Anticommutation bounds for the Kitaev model in a field on a ring of 11

With Pauli matrices X, Y, Z on 11 sites, H is the sum of
XᵢXⱼ on i–j = 1–11, 9–10
2YᵢYⱼ on i–j = 1–2, 3–4, 5–6, 7–8, 10–11
ZᵢZⱼ on i–j = 2–3, 4–5, 6–7, 8–9
−Zᵢ on every site
Bound its lowest eigenvalue E₀.

Bounds, including those on the stars' eigenvalues, are rounded outwards (lower ones down, upper ones up). Percentages come from the printed bounds.

The 22 terms alone give E₀ ≥ −17×1 − 5×2 = −27. If strings P anticommute in pairs, (Σ cP)² = Σ c². Split H into such groups, and add up their minima:
  X₁X₁₁ + 2Y₁Y₂ − Z₁ ≥ −√6
  X₉X₁₀ + 2Y₁₀Y₁₁ − Z₁₀ ≥ −√6
  2Y₃Y₄ − Z₃ ≥ −√5
  2Y₅Y₆ − Z₅ ≥ −√5
  2Y₇Y₈ − Z₇ ≥ −√5
  the 10 terms left, one by one, ≥ −10
So E₀ ≥ −2×√6 − 3×√5 − 10×1 ≥ −21.608.

Halving some terms between two groups does better:
  0.5X₁X₁₁ + Y₁Y₂ − Z₁ ≥ −1.5
  0.5X₁X₁₁ + Y₁₀Y₁₁ − Z₁₁ ≥ −1.5
  0.5X₉X₁₀ + Y₁₀Y₁₁ − Z₁₀ ≥ −1.5
  0.5X₉X₁₀ − Z₉ ≥ −√1.25
  Y₁Y₂ − Z₂ ≥ −√2
  Y₃Y₄ + Z₂Z₃ ≥ −√2
  Y₃Y₄ − Z₄ ≥ −√2
  Y₅Y₆ + Z₄Z₅ ≥ −√2
  Y₅Y₆ + Z₆Z₇ ≥ −√2
  Y₇Y₈ − Z₇ ≥ −√2
  Y₇Y₈ − Z₈ ≥ −√2
  the 4 terms left, one by one, ≥ −4
So E₀ ≥ −3×1.5 − √1.25 − 7×√2 − 4×1 ≥ −19.518.

Or split H into stars, each with the field on a site and half of each of its bonds. Their lowest eigenvalues are at least −1.5 for {1,10,11}, −1.803 for {2…8} and −1.582 for {9}, so E₀ ≥ −18.703.

From above, take a stabilizer state with Z₉ = Z₁₀ = Z₁₁ = +1 and Y₁Y₂ = Y₃Y₄ = Y₅Y₆ = Y₇Y₈ = −1. The other 15 terms average 0, as each anticommutes with one of these (X₁X₁₁ with Z₁₁, X₉X₁₀ with Z₉, Y₁₀Y₁₁ with Z₁₀, Z₂Z₃ with Y₁Y₂, Z₄Z₅ with Y₃Y₄, Z₆Z₇ with Y₅Y₆, Z₈Z₉ with Y₇Y₈, Z₁ with Y₁Y₂, …). So E₀ ≤ −4×2 − 3×1 = −11.

A Lanczos vector on 2048 states certifies E₀ ≤ −14.14585. Relative to that upper bound, the groups are 38% off, the stars 32% and the stabilizer state 22%. A moment bound minimizes ⟨H⟩ requiring only ⟨O†O⟩ ≥ 0, for O in the span of 1 and:
  the 33 single Paulis (92 moments after symmetry): E₀ ≥ −17.426, 23% off
  the 22 terms, knowing only which anticommute (Lovász): E₀ ≥ −18.633, 32% off
  the terms, with their true products (216 moments): E₀ ≥ −14.557, 2.9% off
  + all strings on a site or bond (704 moments, 0.3 s): E₀ ≥ −14.184, 0.27% off
  + products of touching terms (835 moments, 0.4 s): E₀ ≥ −14.1505, 0.033% off
  + products of any two terms (4779 moments, 32 s): E₀ ≥ −14.14586, <0.001% off

Uncertified means of each type of term:
term | Lovász | last relaxation | a ground state
XX | −0.368 | −0.329 | −0.329
YY | −0.572 | −0.816 | −0.816
ZZ | −0.834 | 0.080 | 0.080
Z | 0.803 | 0.513 | 0.513